Weighted clusters for the spin-1/2 ring-exchange model on the ruby lattice with centred hexagons, J = (1, 1, 1), K = 0.2

Spins 1/2 sit on the infinite ruby lattice with centred hexagons. Its 2D cell has seven sites (A, B1 to B6), and B5(0,1) is B5 shifted by (0,1) cells. Each cell's 18 bonds form three symmetry classes:
class 1, J₁ = 1: B1–B2, B1–B3, B2–B3, B4–B5, B4–B6, B5–B6 (making triangles)
class 2, J₂ = 1: B1–B4, B1–B5(0,1), B2–B4(1,0), B2–B6(0,1), B3–B5(1,0), B3–B6 (making hexagons)
class 3, J₃ = 1: A–B1, A–B2(−1,0), A–B3(−1,1), A–B4, A–B5(0,1), A–B6(−1,1) (spokes, making six-arm stars)
H = Σ J Sᵢ·Sⱼ + K Σ R counts each bond once, with K = 0.2 and ħ = 1. Each cell has a term R on the rings B1–B2–B6(0,1)–B5(0,1), B1–B3–B6–B4 and B2–B3–B5(1,0)–B4(1,0). It is the cyclic permutation of the four spins plus its inverse. Bound the ground-state energy per site, e.

Bounds are rounded outwards (lower ones down, upper ones up). Unless stated otherwise, gaps and percentages come from the printed numbers.

Let c₁, c₂, c₃ be the means of ⟨S·S⟩ over each class and r that of ⟨R⟩ over the rings. Then e = (6/7)c₁ + (6/7)c₂ + (6/7)c₃ + (3/35)r. One bond has S·S = −3/4, 1/4 at total spin 0, 1, with levels −0.75, 0.25. R lies between −2 and 2. Term by term, e ≥ −(18/7) × 0.75 − (3/7) × 0.4 = −2.1000.

Any state bounds e from above. These repeat a unit along the given cell vectors, perhaps with commuting or disjoint gates on top, so that interval arithmetic can evaluate them on the infinite lattice.
optimized unit | repeated by | e ≤
21 unentangled spins | (1,1) (1,−2) | −0.3480
one 16-site and one 5-site cluster | (1,1) (1,−2) | −0.4765
two 14-site clusters joined by four 4-site and four 3-site gates | (2,−2) (1,1) | −0.5108

For Anderson's cluster bound, spread one cell's total couplings, 6 for c₁, 6 for c₂, 6 for c₃ and 0.6 for r, over the matching terms in a cluster, to make an operator W. Averaged over its symmetry copies, ⟨W⟩ = 7e in the ground state, so e ≥ λ/7 for its lowest eigenvalue λ. The weights can be tuned, and other terms added with weights that cancel over equivalent places, since neither changes that average. These are six of 46 clusters tried with tuned weights, each the best trade-off of bound and simplicity in its size range, except V, picked as a weaker contrast:
I, a triangle with four of its eight neighbours: A, B1, B4, B2(−1,0), B5(0,1), B3, B6
II, B1 with its five neighbours and three further sites: B1, A, B6(−1,1), B4, B5(0,1), B2, B3, B6, B6(0,1)
III, a triangle with six of its eight neighbours and two further sites: A, B1, B4, B2(−1,0), B5(0,1), B3, B6, B2, B5, B3(−1,0), B6(0,1)
IV, a triangle with its eight neighbours and two further sites: A, B1, B4, B2(−1,0), B5(0,1), B3(−1,1), B6(−1,1), B3, B6, B2, B5, B3(−1,0), B6(0,1)
V, a class-3 bond with its seven neighbours and four further sites: A, B1, B6(−1,1), B4, B5(0,1), B2(−1,0), B3(−1,1), B2, B3, B6, B6(0,1), B4(−1,1), B5(−1,1)
VI, a square with its eight neighbours and four further sites: B1, B3, B6, B4, B2, B5, A, A(1,−1), B2(−1,0), B2(0,−1), B5(1,0), B5(0,1), B1(0,−1), B3(−1,0), B4(1,0), B6(0,1)

The table has certified lower bounds on e, with the number of free weights in brackets. The gap is from a row's best bound to the best trial state's energy, relative to 0.5322, that state's depth below the infinite-temperature energy 3/140.
cluster | sites | bonds by class | equal weights | tuned weights | added pair terms | added four-site terms | gap | seconds
I | 7 | 2+4+4 | −0.8178 | −0.7493 (3) | none free | −0.7493 (4) | 45% | <0.1
II | 9 | 5+4+4 | −0.7978 | −0.6660 (5) | −0.6576 (9) | −0.6473 (22) | 26% | 0.3
III | 11 | 8+6+4 | −0.7418 | −0.6441 (8) | −0.6334 (16) | −0.6213 (125) | 21% | 8
IV | 13 | 8+9+6 | −0.6943 | −0.6272 (11) | −0.6193 (28) | not run | 20% | 3
V | 13 | 8+8+6 | −0.7102 | −0.6447 (10) | −0.6363 (27) | not run | 24% | 3
VI | 16 | 10+10+8 | −0.7196 | −0.6136 (6) | −0.6067 (17) | not run | 18% | 26
On VI, tuned weights close 51% of the gap from −0.7196 and added pair terms 3.3%. The 11 sites of III beat the 13 of V by 0.015.

Number the sites of VI from 1 to 16. Each row's terms share its weight evenly.
for | terms | equal weight | mean in a ground state of that W | tuned weight
c₁ | 1–2, 3–4 | 1.2 | −0.437 | 2.5
c₁ | 1–5, 2–5, 3–6, 4–6 | 2.4 | −0.071 | 3.2
c₁ | 9–14, 10–13, 11–15, 12–16 | 2.4 | −0.413 | 0.3
c₂ | 1–4, 2–3 | 1.2 | −0.370 | 2.8
c₂ | 1–12, 2–11, 3–10, 4–9 | 2.4 | −0.124 | 2.9
c₂ | 5–15, 5–16, 6–13, 6–14 | 2.4 | −0.390 | 0.3
c₃ | 1–7, 2–8, 3–8, 4–7 | 3 | −0.048 | 4.4
c₃ | 7–9, 7–12, 8–10, 8–11 | 3 | −0.409 | 1.6
r | 1–2–3–4 | 0.12 | 1.130 | 0.3
r | 1–5–16–12, 5–2–11–15, 9–14–6–4, 13–10–3–6 | 0.48 | −0.911 | 0.3
Equal weights let c₁ be −0.437 on 1–2 but −0.071 on the equivalent 1–5. Tuning gives these two terms the weights 1.3 and 0.80, and both means become −0.190 in a mixture of the tuned W's lowest states. For total Sᶻ = 0, 1, 2, 3, 4, W's lowest levels are −4.2967, −4.2967, −4.2723, −4.1531, −4.0009, and no other sector goes below the least of them. With these rounded weights, interval Cholesky factorization proves W ≥ −4.2967, so e ≥ −0.6139. The table's −0.6136 comes from a separate certificate, with the weights tuned to seven decimals.

That optimum still tells apart operators that the lattice makes equivalent. Added terms equalize the sets (a), (b) and (c) in turn, each the best of up to four tried, using five of the eleven further free weights.
set | added terms | mean just before its turn | weight
(a) | S·S on 1–10, 2–9, 3–12, 4–11 | −0.033 | 0.13
(a) | S·S on 1–14, 2–13, 3–15, 4–16 | −0.014 | 0.1
(a) | S·S on 9–13, 10–14, 11–16, 12–15 | −0.190 | −0.23
(b) | S·S on 1–9, 2–10, 3–11, 4–12 | 0.107 | 0.14
(b) | S·S on 13–14, 15–16 | −0.051 | −0.14
(c) | S·S on 1–8, 2–7, 3–7, 4–8 | 0.005 | 0.16
(c) | S·S on 5–7, 5–8, 6–7, 6–8 | 0.022 | 0.13
(c) | S·S on 7–14, 7–16, 8–13, 8–15 | −0.032 | −0.29
The ten earlier weights are now 2.46, 3.42, 0.12, 2.62, 2.74, 0.64, 4.64, 1.36, 0.24, 0.36. With this rounding, W ≥ −4.2577, so e ≥ −0.6083, a gain of 0.0056. With unrounded weights, the three steps bring 53%, 29% and 18% of the gain. The table's −0.6067 comes from a separate certificate, with all 17 free weights tuned to seven decimals.

The best lower bound is the table's entry for VI with added pair terms, whose certificate isn't printed. So −0.6067 ≤ e ≤ −0.5108, which is 0.1628 to 0.2587 below the unentangled state's −0.3480. Diagonalizing 14 sites with periods (1,0) (1,−2) gives an uncertified −0.5775.
uncertified mean | optimum of cluster VI | best trial state | difference × coefficient in e
c₁ | −0.1976 | −0.1665 | 0.0267
c₂ | −0.2146 | −0.2353 | −0.0177
c₃ | −0.2022 | −0.1474 | 0.0470
r | −0.9329 | −0.4671 | 0.0399
The last column adds up to 0.0959, which is cluster VI's gap.

Retuning cluster IV, without added terms, at other values of K gives these bounds, beside its uncertified means:
K | e ≥ | c₁ | c₂ | c₃ | r
−0.4 | −0.7309 | −0.21 | −0.27 | −0.15 | 1.12
−0.2 | −0.6433 | −0.22 | −0.30 | −0.14 | 0.91
0 | −0.5835 | −0.20 | −0.33 | −0.15 | 0.19
0.4 | −0.7322 | −0.21 | −0.22 | −0.16 | −1.30
0.6 | −0.8461 | −0.21 | −0.22 | −0.15 | −1.35
1 | −1.0813 | −0.21 | −0.22 | −0.14 | −1.39
Used as a trial state at another K, the original ground state has energy e + ((3/7)r)(K − 0.2), which can't be below that row's bound. Since e ≤ −0.5108, K = 1 gives r ≥ (−1.0813 + 0.5108)/(12/35) ≥ −1.664 and K = −0.2 gives r ≤ (−0.6433 + 0.5108)/(−6/35) ≤ 0.773.